Five spins coupled to three boson modes

X and Z are Pauli matrices, a string is a product of them, and a₁, a₂ and a₃ annihilate bosons. Enclose the lowest eigenvalue E₀ of
  (a) H = −2Z₂Z₅ − X₁ − 3X₂ − X₃ − X₄ − 3X₅ + 2a₁†a₁ + (a₁ + a₁†)(2Z₁ + Z₂ + Z₄ + Z₅) + a₂†a₂ + (a₂ + a₂†)(Z₁ − Z₃) + 2a₃†a₃ + (a₃ + a₃†)(2Z₁ + 2Z₅)
  (b) H = −2Z₂Z₅ − 4X₁ − 3X₂ − 3X₃ − 4X₄ − 4X₅ + a₁†a₁ + (a₁ + a₁†)(Z₁ + Z₂ + Z₄ + 2Z₅) + 4a₂†a₂ + (a₂ + a₂†)(Z₁ + Z₃) + 2a₃†a₃ + (a₃ + a₃†)(2Z₁ + 2Z₅)
  (c) H = −2Z₂Z₅ − X₁ − X₂ − 2X₃ − X₄ − 3X₅ + 2a₁†a₁ + (a₁ + a₁†)(Z₁ + 2Z₂ + Z₄ + 2Z₅) + 2a₂†a₂ + (a₂ + a₂†)(2Z₁ − Z₃) + 2a₃†a₃ + (a₃ + a₃†)(−Z₁ − Z₅)

Bounds are rounded outwards (lower ones down, upper ones up). Percentages come from the rounded numbers as printed.

(a) A mode of frequency ω that couples to a spin operator Q has ωa†a + (a + a†)Q = ω(a + Q/ω)†(a + Q/ω) − Q²/ω. The first term is nonnegative, and is dropped. Here Q²/ω is
  (2Z₁ + Z₂ + Z₄ + Z₅)²/2 = 7/2 + 2Z₁Z₂ + 2Z₁Z₄ + 2Z₁Z₅ + Z₂Z₄ + Z₂Z₅ + Z₄Z₅, for a₁
  (Z₁ − Z₃)²/1 = 2 − 2Z₁Z₃, for a₂
  (2Z₁ + 2Z₅)²/2 = 4 + 4Z₁Z₅, for a₃
so H ≥ −19/2 + K, with K = −3Z₂Z₅ − X₁ − 3X₂ − X₃ − X₄ − 3X₅ − 2Z₁Z₂ − 2Z₁Z₄ − 6Z₁Z₅ − Z₂Z₄ − Z₄Z₅ + 2Z₁Z₃. On any set of mutually anticommuting strings P, Σ⟨P⟩² ≤ 1, because the operator Σ⟨P⟩P has the mean Σ⟨P⟩² and squares to that same number. These inequalities can be added with weights. The weighted sets
  1 × {X₁, Z₁Z₂}
  3 × {X₂, Z₁Z₂}
  4 × {X₃, Z₁Z₃}
  2 × {X₁, Z₁Z₄}
  2 × {X₄, Z₁Z₄}
  2 × {X₂, Z₂Z₄}
  1 × {X₁, Z₁Z₅}
  11 × {X₅, Z₁Z₅}
  6 × {Z₂Z₅, X₂}
  2 × {X₄, Z₄Z₅}
add up to 6⟨Z₂Z₅⟩² + 4⟨X₁⟩² + 11⟨X₂⟩² + 4⟨X₃⟩² + 4⟨X₄⟩² + 11⟨X₅⟩² + 4⟨Z₁Z₂⟩² + 4⟨Z₁Z₄⟩² + 12⟨Z₁Z₅⟩² + 2⟨Z₂Z₄⟩² + 2⟨Z₄Z₅⟩² + 4⟨Z₁Z₃⟩² ≤ 34. By Cauchy–Schwarz, with each squared coupling divided by its coefficient in that sum,
  ⟨K⟩² ≤ 34·(9/6 + 1/4 + 9/11 + 1/4 + 1/4 + 9/11 + 4/4 + 4/4 + 36/12 + 1/2 + 1/2 + 4/4) = 8143/22,
so E₀ ≥ −28.7390.

For an upper bound, give the spins (⟨Z⟩, ⟨X⟩) = (−1, 0), (−0.96, 0.28), (0.96, 0.28), (−0.96, 0.28), (−0.96, 0.28), so that ⟨Q⟩ is −4.88 for a₁, −1.96 for a₂ and −3.92 for a₃. A coherent state with a = −⟨Q⟩/ω adds −⟨Q⟩²/ω, and ⟨H⟩ = −2·(−0.96)·(−0.96) − 3·0.28 − 0.28 − 0.28 − 3·0.28 − 0.5·23.8144 − 3.8416 − 0.5·15.3664 = −27.5152.

Hence −28.7390 ≤ E₀ ≤ −27.5152, a gap of 4.4% of the trial energy's depth below the mean over all spin states with no bosons (at 0).

(b) Here Q²/ω is
  (Z₁ + Z₂ + Z₄ + 2Z₅)²/1 = 7 + 2Z₁Z₂ + 2Z₁Z₄ + 4Z₁Z₅ + 2Z₂Z₄ + 4Z₂Z₅ + 4Z₄Z₅, for a₁
  (Z₁ + Z₃)²/4 = 1/2 + (1/2)Z₁Z₃, for a₂
  (2Z₁ + 2Z₅)²/2 = 4 + 4Z₁Z₅, for a₃
so H ≥ −23/2 + K, with K = −6Z₂Z₅ − 4X₁ − 3X₂ − 3X₃ − 4X₄ − 4X₅ − 2Z₁Z₂ − 2Z₁Z₄ − 8Z₁Z₅ − 2Z₂Z₄ − 4Z₄Z₅ − (1/2)Z₁Z₃. The weighted sets
  3 × {X₁, Z₁Z₂}
  4 × {X₃, Z₁Z₃}
  2 × {X₁, Z₁Z₄}
  1 × {X₄, Z₁Z₄}
  3 × {X₄, Z₂Z₄}
  4 × {X₁, Z₁Z₅}
  8 × {X₅, Z₁Z₅}
  7 × {Z₂Z₅, X₂}
  2 × {Z₂Z₅, X₅}
  6 × {X₄, Z₄Z₅}
add up to 9⟨Z₂Z₅⟩² + 9⟨X₁⟩² + 7⟨X₂⟩² + 4⟨X₃⟩² + 10⟨X₄⟩² + 10⟨X₅⟩² + 3⟨Z₁Z₂⟩² + 3⟨Z₁Z₄⟩² + 12⟨Z₁Z₅⟩² + 3⟨Z₂Z₄⟩² + 6⟨Z₄Z₅⟩² + 4⟨Z₁Z₃⟩² ≤ 40. By Cauchy–Schwarz,
  ⟨K⟩² ≤ 40·(36/9 + 16/9 + 9/7 + 9/4 + 16/10 + 16/10 + 4/3 + 4/3 + 64/12 + 4/3 + 16/6 + (1/4)/4) = 123863/126,
so E₀ ≥ −42.8535.

For an upper bound, give the spins (⟨Z⟩, ⟨X⟩) = (−0.96, 0.28), (−0.96, 0.28), (−0.28, 0.96), (−0.96, 0.28), (−1, 0), so that ⟨Q⟩ is −4.88 for a₁, −1.24 for a₂ and −3.92 for a₃. Then ⟨H⟩ = −2·(−0.96)·(−1) − 4·0.28 − 3·0.28 − 3·0.96 − 4·0.28 − 23.8144 − 0.25·1.5376 − 0.5·15.3664 = −39.762.

Hence −42.8535 ≤ E₀ ≤ −39.762, a gap of 7.8% of the trial energy's depth below the mean over all spin states with no bosons (at 0).

(c) Here Q²/ω is
  (Z₁ + 2Z₂ + Z₄ + 2Z₅)²/2 = 5 + 2Z₁Z₂ + Z₁Z₄ + 2Z₁Z₅ + 2Z₂Z₄ + 4Z₂Z₅ + 2Z₄Z₅, for a₁
  (2Z₁ − Z₃)²/2 = 5/2 − 2Z₁Z₃, for a₂
  (−Z₁ − Z₅)²/2 = 1 + Z₁Z₅, for a₃
so H ≥ −17/2 + K, with K = −6Z₂Z₅ − X₁ − X₂ − 2X₃ − X₄ − 3X₅ − 2Z₁Z₂ − Z₁Z₄ − 3Z₁Z₅ − 2Z₂Z₄ − 2Z₄Z₅ + 2Z₁Z₃. The weighted sets
  2 × {X₁, Z₁Z₂}
  3 × {X₃, Z₁Z₃}
  1 × {X₁, Z₁Z₄}
  2 × {X₂, Z₂Z₄}
  3 × {X₅, Z₁Z₅}
  1 × {Z₂Z₅, X₂}
  5 × {Z₂Z₅, X₅}
  2 × {X₄, Z₄Z₅}
add up to 6⟨Z₂Z₅⟩² + 3⟨X₁⟩² + 3⟨X₂⟩² + 3⟨X₃⟩² + 2⟨X₄⟩² + 8⟨X₅⟩² + 2⟨Z₁Z₂⟩² + ⟨Z₁Z₄⟩² + 3⟨Z₁Z₅⟩² + 2⟨Z₂Z₄⟩² + 2⟨Z₄Z₅⟩² + 3⟨Z₁Z₃⟩² ≤ 19. By Cauchy–Schwarz,
  ⟨K⟩² ≤ 19·(36/6 + 1/3 + 1/3 + 4/3 + 1/2 + 9/8 + 4/2 + 1 + 9/3 + 4/2 + 4/2 + 4/3) = 9557/24,
so E₀ ≥ −28.4552.

For an upper bound, give the spins (⟨Z⟩, ⟨X⟩) = (−1, 0), (−1, 0), (0.8, 0.6), (−0.96, 0.28), (−0.96, 0.28), so that ⟨Q⟩ is −5.88 for a₁, −2.8 for a₂ and 1.96 for a₃. Then ⟨H⟩ = −2·(−1)·(−0.96) − 2·0.6 − 0.28 − 3·0.28 − 0.5·34.5744 − 0.5·7.84 − 0.5·3.8416 = −27.368.

Hence −28.4552 ≤ E₀ ≤ −27.368, a gap of 4.0% of the trial energy's depth below the mean over all spin states with no bosons (at 0).